Charge transfer with eight strictly correlated electrons on 9 sites of a face-centred cubic lattice

A finite lattice model has eight electrons, at most two per site. With coordinates in units of 1/√2, the sites are A (1,0,0), B (0,1,0), C (2,1,0), D (1,2,0), E (0,0,1), F (2,0,1), G (1,1,1), H (2,2,1), J (0,1,2). The softened Coulomb pair energy 240/(r + 2) is rounded to w = 80, 70, 64, 60 at squared distances r² = 1, 2, 3, 4. A pair on one site has w = 120. For 0 ≤ x ≤ 1 the mean occupations are ρ = A 0.8, B 0.6, C 0.8, D 0.5, E 0.5 + x, F 1.8 − x, G 2 − x, H 0.5 + x, J 0.5. A plan is a mixture of configurations (lists of occupied sites) with these means, and V(x) is the least mean repulsion of any plan.

The pair energies are
    A   B   C   D   E   F   G   H   J
A 120  80  80  70  80  80  80  64  64
B     120  70  80  80  64  80  64  70
C         120  80  64  80  80  80  60
D             120  64  64  80  80  64
E                 120  70  80  60  80
F                     120  80  70  64
G                         120  80  80
H                             120  64
J                                 120

Lower bounds. For a potential u on the sites, let c be the least of repulsion minus summed u over the 2907 configurations. Averaging over a plan gives V(x) ≥ c + Σ u_i ρ_i(x), a line of slope u_E + u_H − u_F − u_G. Each u below is optimal at the stated x, and a configuration that attains c is in brackets.
1. At x = 0, u = (62, 30, 56, 24, 32, 82, 124, 16, 0) has c = 2166 − 526 = 1640 (ABCEFGGH) and Σuρ = 544 − 158x, so V ≥ 2184 − 158x.
2. At x = 1, u = (54, 38, 48, 32, 62, 30, 116, 54, 0) has c = 2134 − 488 = 1646 (ABCEEGHH) and Σuρ = 464.4 − 30x, so V ≥ 2110.4 − 30x.
3. Lines 1 and 2 cross at x ≈ 0.58, where u = (52, 32, 48, 26, 62, 72, 118, 52, 0) has c = 2166 − 554 = 1612 (ABCEFGGH) and Σuρ = 534.8 − 76x, so V ≥ 2146.8 − 76x.
4. Lines 1 and 3 cross at x ≈ 0.45, where u = (50, 30, 46, 24, 32, 70, 118, 16, 0) has c = 2166 − 480 = 1686 (ABCEFGGH) and Σuρ = 492.8 − 140x, so V ≥ 2178.8 − 140x.
5. Lines 2 and 3 cross at x ≈ 0.79, where u = (52, 36, 48, 30, 62, 68, 118, 52, 0) has c = 2166 − 554 = 1612 (ABCEFGGH) and Σuρ = 532 − 72x, so V ≥ 2144 − 72x.
6. Lines 1 and 4 cross at x ≈ 0.29, where u = (58, 30, 54, 26, 32, 78, 120, 18, 0) has c = 2166 − 510 = 1656 (ABCEFGGH) and Σuρ = 526 − 148x, so V ≥ 2182 − 148x.

Upper bounds. At both ends, and wherever the highest line changes, a plan attains it:
x = 0: 0.2 ABCFFGGJ + 0.2 ABCFGGHJ + 0.2 ADEFFGGH + 0.1 ACDEFFGG + 0.1 ACDFFGGJ + 0.1 BCDEFFGG + 0.1 BCEFFGGH costs 0.2·2200 + 0.2·2134 + 0.2·2186 + 0.1·2226 + 0.1·2194 + 0.1·2194 + 0.1·2186 = 2184.
Lines 1 and 6, x = 2/10 = 0.2: 0.3 ABCFGGHJ + 0.2 ACDEFFGJ + 0.2 ADEFFGGH + 0.1 ABCEFGGH + 0.1 BCDEFFGG + 0.1 BCEFFGGH costs 0.3·2134 + 0.2·2102 + 0.2·2186 + 0.1·2166 + 0.1·2194 + 0.1·2186 = 2152.4.
Lines 6 and 4, x = 3.2/8 = 0.4: 0.3 ABCEFGGH + 0.2 ACDEFGHJ + 0.2 ADEFFGHJ + 0.1 ABCFGGHJ + 0.1 BCDEFFGG + 0.1 BCEFFGGH costs 0.3·2166 + 0.2·2042 + 0.2·2066 + 0.1·2134 + 0.1·2194 + 0.1·2186 = 2122.8.
Lines 4 and 3, x = 32/64 = 0.5: 0.4 ABCEFGGH + 0.3 ACDEFGHJ + 0.1 ADEFFGHJ + 0.1 BCEFFGHJ + 0.1 BDEFFGGH costs 0.4·2166 + 0.3·2042 + 0.1·2066 + 0.1·2068 + 0.1·2164 = 2108.8.
Lines 3 and 5, x = 2.8/4 = 0.7: 0.4 ACDEFGHJ + 0.2 ABCEFGGH + 0.1 ABCEFGHJ + 0.1 ABEFGGHH + 0.1 BCEEFGHH + 0.1 BDEEFFGH costs 0.4·2042 + 0.2·2166 + 0.1·2048 + 0.1·2170 + 0.1·2110 + 0.1·2108 = 2093.6.
Lines 5 and 2, x = 33.6/42 = 0.8: 0.3 ACDEFGHJ + 0.2 ABCEFGHJ + 0.2 ABEFGGHH + 0.1 ACDEEFGH + 0.1 BCDEEFGH + 0.1 BCEEFGHH costs 0.3·2042 + 0.2·2048 + 0.2·2170 + 0.1·2104 + 0.1·2088 + 0.1·2110 = 2086.4.
x = 1: 0.2 ABCEFGHJ + 0.2 ACDEFGHJ + 0.2 ADEEFGHH + 0.1 ABCEEGHH + 0.1 ABCEGHHJ + 0.1 BCDEEFGH + 0.1 BCEEFGHH costs 0.2·2048 + 0.2·2042 + 0.2·2110 + 0.1·2134 + 0.1·2072 + 0.1·2088 + 0.1·2110 = 2080.4.
Mixing neighbouring plans attains it in between, so V is exact throughout. Its greatest sag below its end-to-end chord is 23.4, and relative to that the largest gap was 43% with 2 lines, 13% with 3 and 3.8% with 4 or 5.

At a kink two potentials are optimal, so their difference stops a combination of counts n from fluctuating:
x | slope | in every optimal plan
0.2 | −158 → −148 | 3n(DH) + 2n(BEJ) + n(C) = 8, and also n(CDH) = 2
0.4 | −148 → −140 | 4n(BEJ) + 3n(DGH) = 17
0.5 | −140 → −76 | 17n(H) + 14n(E) − n(GJ) = 29, and also n(E) = 1
0.7 | −76 → −72 | n(BD) − n(F) = 0
0.8 | −72 → −30 | 20n(F) + 2n(G) + n(CEJ) = 25, and also n(F) = 1
For any bias b between −140 and −76, V(x) − bx is least at x = 0.5.